Temple's bound by hand for the lowest S level of charges −2, −1, +7 with masses 1, 3, 20

Particles 1, 2 and 3 have charges −2, −1, +7 and masses 1, 3, 20, and move in continuous space. With ħ = 1,
H = p₁²/2 + p₂²/6 + p₃²/40 − 14/r₁ − 7/r₂ + 2/r₁₂,
where r₁ and r₂ are measured from particle 3 and p₃ = −p₁ − p₂.
The S sector has L = 0 and even parity. Its continuum starts at E∞ = −280/3, the 1s energy of the pair (1, 3), whose reduced mass is about 0.9524. Enclose its lowest level E₁ with a single exponential, relative to the binding energy B = E∞ − E₁.

Bounds are rounded outwards (lower ones down, upper ones up). Gaps and the final percentages come from the printed numbers.

Removing the recoil. Particle 3's kinetic energy and a share of particle 1's attraction form a hydrogenic problem, so p₃²/40 − 0.667/r₁ ≥ −20 × 0.667²/2. That leaves an atom with a fixed centre:
H ≥ H′ = p₁²/2 + p₂²/6 − 13.333/r₁ − 7/r₂ + 2/r₁₂ − 4.4488…

The next level. Removing the positive term 2/r₁₂ lowers the first levels to −166.833… (1s1s), −111.708… (1s2s) and −101.500… (1s3s). On 1s1s and 1s2s, r₁₂ has the matrix D ≈ [0.13678, −0.018057; −0.018057, 0.30971], and by Cauchy–Schwarz 1/r₁₂ is at least the operator that is D⁻¹ on them and 0 elsewhere (Bazley's projection). Adding 2D⁻¹ to their energies gives [−152.098, 0.859; 0.859, −105.200], with eigenvalues −152.11 and −105.18. 1s3s and the higher states stay put, so, rounding down, E₂ ≥ −105.2. With no level in between, (H − E₁)(H + 105.2) ≥ 0, which is Temple's E₁ ≥ ⟨H⟩ − σ²/(−105.2 − ⟨H⟩) for a state with ⟨H⟩ < −105.2 and variance σ².

An uncorrelated function. Take φ = exp(−13r₁ − 18r₂), with θᵢ the angle at particle i:
Hφ/φ = −150.825 − 0.35/r₁ − 0.1/r₂ + 2/r₁₂ − 11.7 cos θ₃.
Here ⟨1/r₁⟩ = 13, ⟨1/r₂⟩ = 18, ⟨1/r₁₂⟩ ≈ 9.3864 and ⟨cos θ₃⟩ = 0, so ⟨H⟩ ≈ −150.8250 − 4.5500 − 1.8000 + 18.7728 = −138.4022, which rounds up to −138.40. Also ⟨1/r₁₂²⟩ ≈ 151.15, ⟨1/r₁²⟩ = 338, ⟨1/(r₁r₁₂)⟩ = 149058/961, ⟨1/r₂²⟩ = 648, ⟨1/(r₂r₁₂)⟩ = 185328/961, ⟨cos² θ₃⟩ = 1/3 and ⟨cos θ₃/r₁₂⟩ = 54756/29791. The covariances of 1/r₁, 1/r₂, 1/r₁₂ and cos θ₃ are
[169.0, 0, 33.08, 0; 0, 324.0, 23.89, 0; 33.08, 23.89, 63.05, 1.838; 0, 0, 1.838, 0.3333].
Weighted by the coefficients in Hφ/φ, the diagonal gives 20.70 + 3.24 + 252.20 + 45.63 and the cross terms −141.89, so σ² ≈ 179.9. Subtracting 179.9/33.2 gives −143.82 ≤ E₁ ≤ −138.40.

A correlated function. Take φ = exp(−13r₁ − 18r₂ + 0.65r₁₂):
Hφ/φ = −11333/75 − 0.35/r₁ − 0.1/r₂ + 17/(15r₁₂) + 8.45 cos θ₁ + 3.9 cos θ₂ − 11.7 cos θ₃.
Here ⟨1/r₁⟩ ≈ 12.522, ⟨1/r₂⟩ ≈ 17.655, ⟨1/r₁₂⟩ ≈ 8.9020, ⟨cos θ₁⟩ ≈ 0.73477, ⟨cos θ₂⟩ ≈ 0.53067 and ⟨cos θ₃⟩ ≈ −0.026533, so ⟨H⟩ ≈ −151.1067 − 4.3827 − 1.7655 + 10.0889 + 6.2088 + 2.0696 + 0.3104 = −138.5772, which rounds up to −138.57. The covariances of 1/r₁, 1/r₂, 1/r₁₂, cos θ₁, cos θ₂ and cos θ₃ are
[159, −1.13, 31.2, −1.86, 1.73, 0.0673; −1.13, 315, 22.5, 1.73, −2.47, 0.124; 31.2, 22.5, 55.9, −0.899, −0.649, 1.73; −1.86, 1.73, −0.899, 0.139, −0.0499, −0.104; 1.73, −2.47, −0.649, −0.0499, 0.236, −0.190; 0.0673, 0.124, 1.73, −0.104, −0.190, 0.331].
Weighted by the coefficients in Hφ/φ, the diagonal gives 19.48 + 3.15 + 71.80 + 9.92 + 3.59 + 45.31 and the cross terms −58.03, so σ² ≈ 95.2. Subtracting 95.2/33.37 gives −141.43 ≤ E₁ ≤ −138.57.

For scale, a separate calculation with 91 Hylleraas terms gives −138.88743 ≤ E₁ ≤ −138.88720, whose upper end gives B ≈ 45.6. These are several choices of exp(−αr₁ − βr₂ + γr₁₂), some tuned on a coarse grid:
choice | α, β, γ | E₁ ≤ | σ² | E₁ ≥ | gap/B
hydrogenic | 40/3, 18.2608…, 0 | −138.07 | 220.7 | −144.79 | 0.15
tuned for ⟨H⟩ at γ = 0 | 12.5, 17, 0 | −138.65 | 232.5 | −145.61 | 0.15
tuned for Temple at γ = 0 | 13, 18, 0 | −138.40 | 179.9 | −143.82 | 0.12
tuned for ⟨H⟩ | 12.5, 17.5, 0.2 | −138.666 | 178 | −143.99 | 0.12
tuned for Temple | 13, 18, 0.65 | −138.57 | 95.2 | −141.43 | 0.063
exact cusps | 40/3, 18.2608…, 1.5 | −138.04 | 194.2 | −143.96 | 0.13

One more term, ψ = (1 + t f) exp(−13r₁ − 18r₂ + 0.65r₁₂), with t chosen for the lower bound:
f | t | E₁ ≤ | σ² | E₁ ≥ | gap/B
r₁₂² | −1.5 | −138.512 | 80.9 | −140.95 | 0.053
r₁r₂ cos θ₃ | 5.2 | −138.759 | 56.1 | −140.44 | 0.037
(r₁ − r₂)² | 1.4 | −138.607 | 78.3 | −140.96 | 0.052
r₁r₂ | −1.7 | −138.53 | 88.7 | −141.20 | 0.059
r₁ | −0.17 | −138.552 | 91.7 | −141.31 | 0.060
r₂² | 5.1 | −138.62 | 89.5 | −141.30 | 0.059
The table leaves out f = r₁₂, r₂ and (r₁₂ − r₂), each of which removes under 3% of the lower bound's error. For f = r₁r₂ cos θ₃, in Lehmann's form, E₁ ≥ −105.2 + ‖(H + 105.2)ψ‖²/⟨ψ|H + 105.2|ψ⟩ ≈ −105.2 − (1209.2 − 10.765t + 0.97628t²)/(33.377 + 0.055562t − 0.0067728t²), which at t = 5.2 is at least −140.44.

Measured from −138.88720, that function's upper bound is 0.28% of B higher and its lower bound 3.4% lower, against 61% without repulsion. Bazley's small matrix itself gives E₁ ≥ −152.2, which is 29% lower.